Blume–Capel model on the Kekulé-distorted honeycomb lattice, with J₁, J₂, J₃ and D

The infinite Kekulé-distorted honeycomb lattice has sites (0,−2), (2,−2), (−2,0), (2,0), (−2,2), (0,2), repeated with periods (7,0) and (0,7), with metric R² = x² + xy + y². Each site has a spin S = 0 or ±1, and H = Σ J SᵢSⱼ + Σ D Sᵢ², counting each pair once, with couplings labelled by symmetry class.

class | R² | example | pairs per site
1 | 4 | (2,0) to (0,2) | 1
2 | 9 | (2,0) to (5,0) | 1/2
3 | 12 | (−2,0) to (0,2) | 1

Bound the ground-state energy per site, E₀, for (J₁, J₂, J₃, D) = (−20, −12, 11, 4), (−4, 1, 1, 1) and (5, 5, 3, 2).

With spatial averages Q = ⟨S²⟩ and C = ⟨SᵢSⱼ⟩, the energy per site is E = J₁C₁ + (1/2)J₂C₂ + J₃C₃ + DQ. An inequality that holds in every state of a small cluster can be averaged over all the cluster's symmetry images. That makes it a linear constraint on these moments in any configuration, periodic or not. Below, a, b, c, … are the values on a cluster's sites, in order, and brackets give the classes of their pairs. Each step adds a constraint that the last optimum violates, and minimizes E again. The steps were picked from a wider search, with the final certificate known.

For (−20, −12, 11, 4), E = 4Q − 20C₁ − 6C₂ + 11C₃. Term by term, E ≥ −37 at the moments (Q, C₁, C₂, C₃) = (0, 1, 1, −1).
On the pair a (2,0), b (5,0) [in class 2], the integer N = a−b has ⟨N⟩ = 0 and ⟨N²⟩ = 2Q − 2C₂, so N(N−1) ≥ 0 gives L₁ = Q − C₂ ≥ 0. It was −1 at the last optimum; now linear programming gives E ≥ −33 at (1, 1, 1, −1).
On the triangle a (2,0), b (−2,2), c (0,2) [ac, bc in class 1; ab in 3], (2c−a−b)(2c−a−b−1) ≥ 0 gives L₂ = 3Q − 4C₁ + C₃ ≥ 0. It was −2; now E ≥ −23 at (1, 1/2, 1, −1).
On the sites of L₂, ab − ac − bc ≥ −1 in all 3³ states, so L₃ = 1 − 2C₁ + C₃ ≥ 0. It was −1; now E ≥ −13 at (1, 0, 1, −1).
On (2,−2), (−2,0), (0,2) [all pairs in class 3], ab + ac + bc ≥ −1 in all 3³ states, so L₄ = 1 + 3C₃ ≥ 0. It was −2; now E ≥ −37/3 at (1, 1/3, 1, −1/3).
The certificate is E + 37/3 = 4L₁ + 10L₃ + (1/3)L₄ + 2(1 − C₂), in which no term is negative. From above, a search of periodic cells suggests S = +1 where y ≡ 2, 5 mod 14; otherwise S = −1 (12-site cell). Per cell SᵢSⱼ sums to 4 over 12, 6 over 6 and −4 over 12 pairs, which matches the optimum, so E₀ = −37/3.
Relative to the ordering energy (a uniformly random configuration’s energy minus this one’s), 8/3 + 37/3 = 15, the gap went 164%, 138%, 71%, 4.4%, 0, and dropping one constraint reopens it to 12% (L₁), 44% (L₃) or 4.4% (L₄). For general couplings the multipliers are D on L₁, −J₁/2 on L₃, (J₁ + 2J₃)/6 on L₄ and (−J₂ − 2D)/2 on (1 − C₂). Varying D alone, the proof holds for 0 ≤ D ≤ 6. Above 6 the structure is beaten by S = −1 where y ≡ 2, 5 mod 14; S = +1 for 9, 12; otherwise S = 0 (12-site cell), with moments (2/3, 1/3, 2/3, −1/3).

For (−4, 1, 1, 1), E = Q − 4C₁ + (1/2)C₂ + C₃. With L₁ to L₄, E ≥ −5/2 at (1, 1, −1, 1).
On a (2,0), b (5,0), c (0,2), d (5,2), e (0,5), add these lines, whose means follow the arrows:
  −bd − 2ac → −3C₁
  2ab + ce → 3C₂
  de − bc → 0, in a further class 5, with R² = 19
Over 3⁵ states the least sum is −4, so L₅ = 4 − 3C₁ + 3C₂ ≥ 0. It was −2; now E ≥ −13/6 at (1, 1, −1/3, 1).
The certificate is E + 13/6 = (1/3)L₂ + (2/3)L₃ + (1/6)L₅ + (5/6)(1 − C₁). Take S = −1 where y ≡ 0 mod 2; otherwise S = +1 (12-site cell). Per cell SᵢSⱼ sums to 12 over 12, −2 over 6 and 12 over 12 pairs, which matches the optimum, so E₀ = −13/6.
Relative to the ordering energy, 2/3 + 13/6 = 17/6, the gap went 12%, 0, and dropping one constraint reopens it to 35% (L₂), 5.9% (L₃) or 12% (L₅). The simpler choice of S = +1 everywhere has moments (1, 1, 1, 1), so the certificate's nonzero term is L₅ = 4, and it lies (1/6)·4 = 2/3 above the lower bound.

For (5, 5, 3, 2), E = 2Q + 5C₁ + (5/2)C₂ + 3C₃. With L₁ to L₅, E ≥ −17/2 at (0, −1, −1, −1/3).
On the sites of L₁, a² + b² + 2ab ≥ 0 in all 3² states, so L₆ = Q + C₂ ≥ 0. It was −1; now E ≥ −13/2 at (1, −1, −1, −1/3).
On the sites of L₂, ab + ac + bc ≥ −1 in all 3³ states, so L₇ = 1 + 2C₁ + C₃ ≥ 0. It was −4/3; now E ≥ −19/6 at (1, −1/3, −1, −1/3).
The certificate is E + 19/6 = (1/6)L₄ + 2L₆ + (5/2)L₇ + (1/2)(1 + C₂). Take S = −1 where 2x − y ≡ 1, 2, 3, 10, 12, 13 mod 14; otherwise S = +1 (12-site cell). Per cell SᵢSⱼ sums to −4 over 12, −6 over 6 and −4 over 12 pairs, which matches the optimum, so E₀ = −19/6.
Relative to the ordering energy, 4/3 + 19/6 = 9/2, the gap went 119%, 74%, 0, and dropping one constraint reopens it to 7.4% (L₄), 44% (L₆) or 74% (L₇). For general couplings the multipliers are (2J₃ − J₁)/6 on L₄, D on L₆, J₁/2 on L₇ and (J₂ − 2D)/2 on (1 + C₂). Varying D alone, the proof holds for 0 ≤ D ≤ 5/2. Above 5/2 the structure is beaten by S = −1 where 2x − y ≡ 1, 2, 12, 13 mod 14; S = +1 for 5, 6, 8, 9; otherwise S = 0 (12-site cell), with moments (2/3, −1/3, −2/3, −1/3).

The searches whose results were kept took 0.04 s, with candidate clusters and inequalities already listed.